Charge transfer with five strictly correlated electrons on 11 sites of a square lattice

A finite lattice model has five electrons, at most one per site. The sites are A (0,0), B (1,0), C (2,0), D (0,1), E (1,1), F (0,2), G (2,2), H (3,2), J (0,3), K (1,3), L (2,3):

  A B C
  D E
  F   G H
  J K L

The softened Coulomb pair energy 120/√(r² + 1) is rounded to w = 85, 69, 54, 49, 40, 38, 36, 32 at squared distances r² = 1, 2, 4, 5, 8, 9, 10, 13. For 0 ≤ x ≤ 0.8 the mean occupations are ρ = A 0.8 − x, B 0.4, C 0.3, D 0.6, E 0.5, F 0.6, G 0.3, H x, J 0.7, K 0.5, L 0.3. A plan is a mixture of configurations (lists of occupied sites) with these means, and V(x) is the least mean repulsion of any plan.

The pair energies are
   B  C  D  E  F  G  H  J  K  L
A 85 54 85 69 54 40 32 38 36 32
B    85 69 85 49 49 40 36 38 36
C       49 69 40 54 49 32 36 38
D          85 85 49 36 54 49 40
E             69 69 49 49 54 49
F                54 38 85 69 49
G                   85 49 69 85
H                      36 49 69
J                         85 54
K                            85

Lower bounds. For a potential u on the sites, let c be the least of repulsion minus summed u over the 462 configurations. Averaging over a plan gives V(x) ≥ c + Σ u_i ρ_i(x), a line of slope u_H − u_A. Each u below is optimal at the stated x, and a configuration that attains c is in brackets.
1. At x = 0, u = (88, 90, 37, 128, 121, 121, 58, 0, 82, 83, 36) has c = 539 − 439 = 100 (ABFGJ) and Σuρ = 454.5 − 88x, so V ≥ 554.5 − 88x.
2. At x = 0.8, u = (0, 21, 1, 55, 75, 73, 60, 6, 45, 49, 24) has c = 519 − 203 = 316 (AEFHK) and Σuρ = 204.2 + 6x, so V ≥ 520.2 + 6x.
3. Lines 1 and 2 cross at x ≈ 0.36, where u = (64, 69, 31, 105, 107, 101, 57, 0, 69, 69, 29) has c = 504 − 326 = 178 (ACDGJ) and Σuρ = 373.8 − 64x, so V ≥ 551.8 − 64x.
4. Lines 1 and 3 cross at x ≈ 0.11, where u = (71, 73, 31, 111, 110, 104, 58, 0, 71, 72, 30) has c = 539 − 377 = 162 (ABFGJ) and Σuρ = 391.4 − 71x, so V ≥ 553.4 − 71x.
5. Lines 2 and 3 cross at x ≈ 0.45, where u = (19, 31, 5, 70, 79, 85, 55, 0, 55, 55, 29) has c = 500 − 219 = 281 (ACFGJ) and Σuρ = 252.8 − 19x, so V ≥ 533.8 − 19x.
6. Lines 1 and 4 cross at x ≈ 0.06, where u = (76, 78, 31, 116, 115, 109, 58, 0, 76, 77, 30) has c = 539 − 397 = 142 (ABFGJ) and Σuρ = 411.9 − 76x, so V ≥ 553.9 − 76x.
7. Lines 3 and 4 cross at x ≈ 0.23, where u = (66, 69, 31, 109, 109, 103, 57, 0, 71, 71, 29) has c = 504 − 334 = 170 (ACDGJ) and Σuρ = 382.4 − 66x, so V ≥ 552.4 − 66x.
8. Lines 2 and 5 cross at x ≈ 0.54, where u = (9, 26, 0, 66, 80, 81, 56, 1, 51, 51, 25) has c = 519 − 222 = 297 (AEFHJ) and Σuρ = 231.3 − 8x, so V ≥ 528.3 − 8x.
9. Lines 2 and 8 cross at x ≈ 0.58, where u = (2, 22, 0, 59, 76, 74, 56, 2, 44, 47, 22) has c = 519 − 201 = 318 (AEFHK) and Σuρ = 205.9, so V ≥ 523.9.
10. Lines 2 and 9 cross at x ≈ 0.62, where u = (0, 20, 0, 55, 74, 73, 59, 5, 45, 48, 23) has c = 519 − 200 = 319 (AEFHK) and Σuρ = 201.9 + 5x, so V ≥ 520.9 + 5x.

Upper bounds. At both ends, and wherever the highest line changes, a plan attains it:
x = 0: 0.2 ABFGJ + 0.2 ADEJL + 0.1 ACDFK + 0.1 ACDJK + 0.1 ACEFK + 0.1 AEFJL + 0.1 BDEJK + 0.1 BDFGK costs 0.2·539 + 0.2·555 + 0.1·557 + 0.1·518 + 0.1·550 + 0.1·548 + 0.1·604 + 0.1·580 = 554.5.
Lines 1 and 6, x = 0.6/12 = 0.05: 0.2 ADEJL + 0.15 ABFGJ + 0.15 ACDJK + 0.15 ACEFK + 0.1 AEFJL + 0.1 BDFGK + 0.05 BDEJK + 0.05 BDFGJ + 0.05 BDFHK costs 0.2·555 + 0.15·539 + 0.15·518 + 0.15·550 + 0.1·548 + 0.1·580 + 0.05·604 + 0.05·579 + 0.05·522 = 550.1.
Lines 6 and 4, x = 0.5/5 = 0.1: 0.2 ACDJK + 0.1 ABFGJ + 0.1 ACEFK + 0.1 ADEJL + 0.1 AEFHK + 0.1 AEFJL + 0.1 BDEJL + 0.1 BDFGJ + 0.1 BDFGK costs 0.2·518 + 0.1·539 + 0.1·550 + 0.1·555 + 0.1·519 + 0.1·548 + 0.1·557 + 0.1·579 + 0.1·580 = 546.3.
Lines 4 and 7, x = 1/5 = 0.2: 0.2 AEFHK + 0.2 BDFGJ + 0.1 ACDJK + 0.1 ACDJL + 0.1 ACEFK + 0.1 AEFJL + 0.1 BDEJL + 0.1 BDGJK costs 0.2·519 + 0.2·579 + 0.1·518 + 0.1·476 + 0.1·550 + 0.1·548 + 0.1·557 + 0.1·547 = 539.2.
Lines 7 and 3, x = 0.6/2 = 0.3: 0.2 BDGJK + 0.1 ACDJL + 0.1 ACEFK + 0.1 AEFHJ + 0.1 AEFHK + 0.1 AEFJL + 0.1 BDFGJ + 0.1 BDFHK + 0.1 CDEJL costs 0.2·547 + 0.1·476 + 0.1·550 + 0.1·519 + 0.1·519 + 0.1·548 + 0.1·579 + 0.1·522 + 0.1·519 = 532.6.
Lines 3 and 5, x = 18/45 = 0.4: 0.2 BDFHK + 0.2 BDGJK + 0.2 CDEJL + 0.1 ACFGJ + 0.1 AEFHJ + 0.1 AEFHK + 0.1 AEFJL costs 0.2·522 + 0.2·547 + 0.2·519 + 0.1·500 + 0.1·519 + 0.1·519 + 0.1·548 = 526.2.
Lines 5 and 8, x = 5.5/11 = 0.5: 0.2 AEFHK + 0.1 AEFHJ + 0.1 BDFHK + 0.1 BDGJK + 0.1 BDGJL + 0.1 BDHJK + 0.1 CDEJL + 0.1 CDFGJ + 0.1 CEFJL costs 0.2·519 + 0.1·519 + 0.1·522 + 0.1·547 + 0.1·521 + 0.1·492 + 0.1·519 + 0.1·551 + 0.1·534 = 524.3.
Lines 8 and 9, x = 4.4/8 = 0.55: 0.25 AEFHK + 0.15 BDGJL + 0.15 BDHJK + 0.15 CDFGJ + 0.1 CEFJL + 0.05 BDFHK + 0.05 BEFHJ + 0.05 CDEJL + 0.05 DEHJK costs 0.25·519 + 0.15·521 + 0.15·492 + 0.15·551 + 0.1·534 + 0.05·522 + 0.05·536 + 0.05·519 + 0.05·546 = 523.9.
Lines 9 and 10, x = 3/5 = 0.6: 0.2 AEFHK + 0.2 BDHJK + 0.1 BDGJL + 0.1 BEFHJ + 0.1 CDFGJ + 0.1 CDFGK + 0.1 CEFJL + 0.1 DEHJL costs 0.2·519 + 0.2·492 + 0.1·521 + 0.1·536 + 0.1·551 + 0.1·554 + 0.1·534 + 0.1·521 = 523.9.
Lines 10 and 2, x = 0.7: 0.2 BDHJK + 0.2 CDFGK + 0.2 DEHJL + 0.1 AEFHK + 0.1 BEFHJ + 0.1 BFGHJ + 0.1 CEFJL costs 0.2·492 + 0.2·554 + 0.2·521 + 0.1·519 + 0.1·536 + 0.1·521 + 0.1·534 = 524.4.
x = 0.8: 0.2 BFGHJ + 0.2 DEHJL + 0.1 BDHJK + 0.1 BEFHK + 0.1 CDFGK + 0.1 CDFHK + 0.1 CEFJL + 0.1 DEHJK costs 0.2·521 + 0.2·521 + 0.1·492 + 0.1·540 + 0.1·554 + 0.1·500 + 0.1·534 + 0.1·546 = 525.
Mixing neighbouring plans attains it in between, so V is exact throughout. Its greatest sag below its end-to-end chord is 13.55, and relative to that the largest gap was 45% with 2 lines, 17% with 3 or 4, 3.6% with 5 to 7, 1.7% with 8 and 0.62% with 9.

At a kink two potentials are optimal, so their difference stops a combination of counts n from fluctuating:
x | slope | in every optimal plan
0.05 | −88 → −76 | n(GH) − n(ABDF) = −2
0.1 | −76 → −71 | n(CGHL) = 1
0.2 | −71 → −66 | n(CHJ) − n(D) − 3n(B) − 4n(A) = −3, and also n(AB) = 1
0.3 | −66 → −64 | n(BCGHL) − n(D) = 1
0.4 | −64 → −19 | 14n(HL) + 12n(G) − 2n(F) − 12n(C) − 14n(E) − 21n(D) − 24n(B) − 31n(A) = −33, and also n(AD) = 1
0.5 | −19 → −8 | 5n(EGH) − n(BC) − 6n(A) = 4, and also n(ABC) = 1
0.55 | −8 → 0 | 8n(H) + 7n(CG) + 4n(L) + 3n(BEK) = 14
0.6 | 0 → 5 | 5n(GH) + 3n(JKL) + 2n(C) + n(F) − 2n(D) = 9, and also n(ABCDE) = 2
0.7 | 5 → 6 | n(ADFJ) = 2
For any bias b between −64 and −19, V(x) − bx is least at x = 0.4.